Closed-walk bounds for the Γ-matrix Kitaev model on a bond-depleted simple cubic lattice, K = (1, 1)

Spins 3/2, each with five anticommuting Hermitian matrices Γ that square to 1, sit on an infinite simple cubic lattice with 1/4 of its bonds removed. Its 3D cell has four sites (A1 to A3, B), and B(0,1,0) is B shifted by (0,1,0) cells. Each cell's nine bonds form two symmetry classes:
class 1, K₁ = 1: A1–B, A2–B, A3–B(0,1,0) (making three-arm stars)
class 2, K₂ = 1: A1–A2(0,0,1), A1–A2(1,1,1), A1–A3, A1–A3(1,0,1), A2–A3, A2–A3(0,−1,−1) (making a connected net)
A site uses a different Γ for each of its bonds in H = Σ K ΓᵢΓⱼ. Bound the ground-state energy per site, e, without assuming a flux sector.

Bounds are rounded outwards (lower ones down, upper ones up), and any percentage after “over” down. Gaps come from the printed bounds.

Kitaev's mapping turns H into free Majorana fermions with conserved bond signs uᵢⱼ = −uⱼᵢ = ±1. For the best signs, e = −⟨|ε|⟩/2, averaged over the eigenvalues ε of Mᵢⱼ = iKuᵢⱼ. Row sums show |ε| ≤ 5. The moments μₙ = ⟨εⁿ⟩ count closed walks, and odd loops cancel against their reverses. Let w₁, w₂, w₃, w₄, w₅ be the mean product of iu around these loops, from −1 (π flux) to 1:
w₁: A1–A3–A2–B, three squares a cell
w₂: A1–A3–A2–B–A3(0,−1,0)–A2(0,0,1), three hexagons a cell
w₃: A1–A2(0,0,1)–A3(0,0,1)–A1(0,0,1)–A2(1,1,2)–A3(1,0,1), three hexagons a cell
w₄: A1–A3–A2(0,1,1)–B(0,1,1)–A3(0,0,1)–A2(0,0,1), three hexagons a cell
w₅: A1–A3(1,0,1)–A2(1,1,2)–A1(1,1,1)–A3(1,1,1)–A2(1,1,1), one hexagon a cell
With ΣK² = 5 at A1 and 3 at B,
  μ₂ = 9/2
  μ₄ = 75/2 + 6w₁
  μ₆ = 753/2 + 126w₁ + 9w₂ + 9w₃ + 9w₄ + 3w₅
  μ₈ = 8295/2 + 2112w₁ + 276w₂ + 288w₃ + 264w₄ + 96w₅ + 300v
where −1 ≤ v ≤ 1 averages the 69 further loops a cell that 8 steps can trace.

Cauchy–Schwarz gives e ≥ −√μ₂/2 ≥ −1.0607. An even polynomial that touches t = |ε| from above at 3/2 and 3 uses more:
  8019 + 6075t² − 432t⁴ + 16t⁶ − 13122t = (2t − 3)²(t − 3)²(99 + 36t + 4t²) ≥ 0.
Averaging gives 13122⟨|ε|⟩ ≤ 50361/2 − 576w₁ + 144w₂ + 144w₃ + 144w₄ + 48w₅, which is at most 52473/2, at w₁ = −1, w₂ = 1, w₃ = 1, w₄ = 1 and w₅ = 1. So e ≥ −17491/17496 > −0.9998.

For a trial sector, take u = 1 along each bond as listed, but −1 on A1–A3(1,0,1) and A2–A3, repeated in every cell. Then w₁ = −1, w₂ = 1, w₃ = −1, w₄ = 1 and w₅ = −1, and this sector has μ₄ = 63/2 and μ₆ = 513/2. Hölder's inequality gives e ≤ −√(μ₂³/μ₄)/2 ≤ −0.8504, and polynomials under |ε| of degree 8 and 32 give −0.9330 and −0.9715. An uncertified band sum is −0.9724.

Any even polynomial above |ε| on [0, 5] bounds e from below once every loop is given its worst flux. A linear program picks one of each degree, and Sturm's theorem checks it. The last two columns describe the uncertified optimum, and like the gap they use the loop relations.
degree | loop types | e ≥ | with loop relations | relative gap to −0.9715 | touches at t | w₁, w₂, w₃, w₄
2 | 0 | −1.0607 | −1.0607 | 9.2% | 2.1 | –
4 | 1 | −1.0332 | −1.0332 | 6.4% | 2.0, 5.0 | −1
6 | 5 | −0.9990 | −0.9834 | 1.2% | 1.3, 2.9 | −1, 1, −1, 1
8 | 20 | −0.9990 | −0.9812 | 1.0% | 1.3, 2.9, 5.0 | −1, 1, −1, 1
10 | 109 | −0.9990 | −0.9762 | 0.48% | 1.1, 2.5, 3.2 | −0.99, 1, −0.99, 1
Loops of types 1 and 2 merge into one of type 5, whose sign is their product. That relation requires −w₁ + w₂ + w₅ ≤ 1. Without the relations, the optimum at degree 6 has w₁ = −1, w₂ = 1 and w₅ = 1, which makes the left side 3.

The best lower bound is the table's entry for degree 10 with loop relations, from a separate polynomial that isn't printed. So −0.9762 ≤ e ≤ −0.9715. At degree 10 with the loop relations, w₁ ≥ −0.73 would force e ≥ −0.9713, so over 86% of those squares have π flux; and w₂ ≤ 0.58 would force e ≥ −0.9714, so over 79% of those hexagons have zero flux; and w₃ ≥ −0.1 would force e ≥ −0.9714, so over 55% of those hexagons have π flux. Only w₁, w₂ and w₃ were tested in this way.